Is Seidl's plan optimal for three electrons with a softened Coulomb repulsion?

On a continuous line, the unit cells from x = 0 to 10 have constant densities ρ = A 0.15, B 0.2, C 0.3, D 0.4, E 0.45, F 0.45, G 0.4, H 0.3, J 0.2, K 0.15. Pairs at distance d repel with w = 1/√(d² + 36). V is the least mean repulsion of any plan, a joint distribution of the 3 positions with density ρ.

Bounds on V are rounded outwards (lower ones down, upper ones up), and percentages come from the printed numbers. Numbers after “at least” are rounded down, and those after “within” up, as is the constant κ.

With ∫xρ = 15 and ∫x²ρ = 92.00, the mean d² of a pair is at most (92.00 − 225/3) = 17.0, which would need a fixed centre of mass. As w is falling and convex in d², V ≥ 0.412.

The running totals of ρ are 0.15, 0.35, 0.65, 1.05, 1.5, 1.95, 2.35, 2.65, 2.85, 3. Seidl's plan puts particles where they reach t, t + 1 and t + 2, for t uniform in (0, 1), moving linearly through
t | positions | repulsion, at the unrounded positions
0 | 0, 3.88, 6.13 | 0.413
0.05 | 0.33, 4, 6.25 | 0.417
0.15 | 1, 4.22, 6.5 | 0.426
0.35 | 2, 4.67, 7 | 0.436
0.5 | 2.5, 5, 7.5 | 0.436
0.65 | 3, 5.33, 8 | 0.436
0.85 | 3.5, 5.78, 9 | 0.426
0.95 | 3.75, 6, 9.67 | 0.417
1 | 3.88, 6.13, 10 | 0.413
Integrating over t gives V ≤ 0.42868578. The plan would be optimal if w were convex in d, but w is concave below d ≈ 4.24. The tangent at d = 7.64 stays under w down to 0, and using it on that stretch makes w convex and gives V ≥ 0.41076354. The two differ because neighbours come within 2.25.

A plan on cell centres becomes a continuous one, with the same distances, when all particles slide together across their cells. This one gives V ≤ 0.42527:
probability | cells | d | repulsion, rounded
0.15 | AFG | 5, 6, 1 | 0.12804 + 0.11785 + 0.16440 = 0.41029
0.15 | BFG | 4, 5, 1 | 0.13868 + 0.12804 + 0.16440 = 0.43112
0.05 | BGG | 5, 5, 0 | 0.12804 + 0.12804 + 0.16667 = 0.42275
0.15 | CEH | 2, 5, 3 | 0.15811 + 0.12804 + 0.14907 = 0.43522
0.15 | CFH | 3, 5, 2 | 0.14907 + 0.12804 + 0.15811 = 0.43522
0.05 | DDJ | 0, 5, 5 | 0.16667 + 0.12804 + 0.12804 = 0.42275
0.15 | DEJ | 1, 5, 4 | 0.16440 + 0.12804 + 0.13868 = 0.43112
0.15 | DEK | 1, 6, 5 | 0.16440 + 0.11785 + 0.12804 = 0.41029

For a lower bound, take any plan and round each coordinate up or down at random, independently and without bias, to a mesh of spacing h. That adds a variance of h²/6 on average, so if w″ ≤ κ the repulsion rises by at most κh²/6 for each pair, or κh²/2 in all. Here w″ peaks at d² = 54, and κ = 0.000937 suffices. Whatever the plan, each cell's weight goes equally to its ends, giving node occupations m. So for any potential u on the nodes, the rounded plan costs at least the mesh bound, Σmu + min(repulsion − Σu), minimized over all their configurations. For h = 1, with an optimal u rounded:
x = 0, 1, 2, 3, 4, 5, 6, 7, 8, 9, 10: m = 0.075, 0.175, 0.25, 0.35, 0.425, 0.45, 0.425, 0.35, 0.25, 0.175, 0.075; u = 0, 0.02037, 0.0412, 0.06088, 0.07333, 0.07744, 0.07333, 0.06088, 0.0412, 0.02037, 0
Rounded down, Σmu is 0.167524 and the minimum is 0.255700, with particles at 2, 6 and 7.

Finer meshes, with upper bounds from sliding plans across cells of side h (the best of which stands for V in gap/V), give
h | nodes | mesh bound | κh²/2, rounded up | V ≥ | V ≤ | gap/V | time
1 | 11 | 0.42322 | 0.00047 | 0.42275 | 0.42527 | 0.59% | 0.02 s
1/2 | 21 | 0.42389 | 0.00012 | 0.42377 | 0.42441 | 0.15% | 0.01 s
1/4 | 41 | 0.424068 | 0.000030 | 0.424038 | 0.424196 | 0.037% | 0.03 s
1/8 | 81 | 0.424118 | 0.000008 | 0.424110 | 0.424151 | 0.0097% | 0.09 s
1/16 | 161 | 0.4241302 | 0.0000019 | 0.4241283 | 0.4241382 | 0.0023% | 0.4 s
1/32 | 321 | 0.42413341 | 0.00000046 | 0.42413295 | 0.42413540 | 0.00058% | 1 s

In the finest mesh plan, particles come as close as 0.031, and the centre of mass has variance 0.24, against 0.85 in Seidl's. A particle's mean distance to its nearest neighbour, by its cell, is (uncertified)
cell | A | B | C | D | E | F | G | H | J | K
Seidl's plan | 3.55 | 2.94 | 2.50 | 2.28 | 2.33 | 2.33 | 2.28 | 2.50 | 2.94 | 3.55
mesh plan | 5.44 | 4.06 | 2.50 | 0.75 | 1.33 | 1.33 | 0.75 | 2.50 | 4.06 | 5.44

The best of these bounds are 0.42413295 ≤ V ≤ 0.42413540, so Seidl's plan is too high by at least 1.0%. Changing the range in w = 1/√(d² + s), and taking the better of the mesh h = 1/16 and the bounds from Seidl's plan:
s | V ≥ | V ≤ | Seidl's plan | which is
4 | 0.779885 | 0.779921 | 0.779921 | within 0.0047%, but not proved optimal
12.25 | 0.60890 | 0.60893 | 0.61140 | too high by at least 0.40%
90.25 | 0.292120 | 0.292125 | 0.294237 | too high by at least 0.72%
324 | 0.16262 | 0.16263 | 0.16313 | too high by at least 0.30%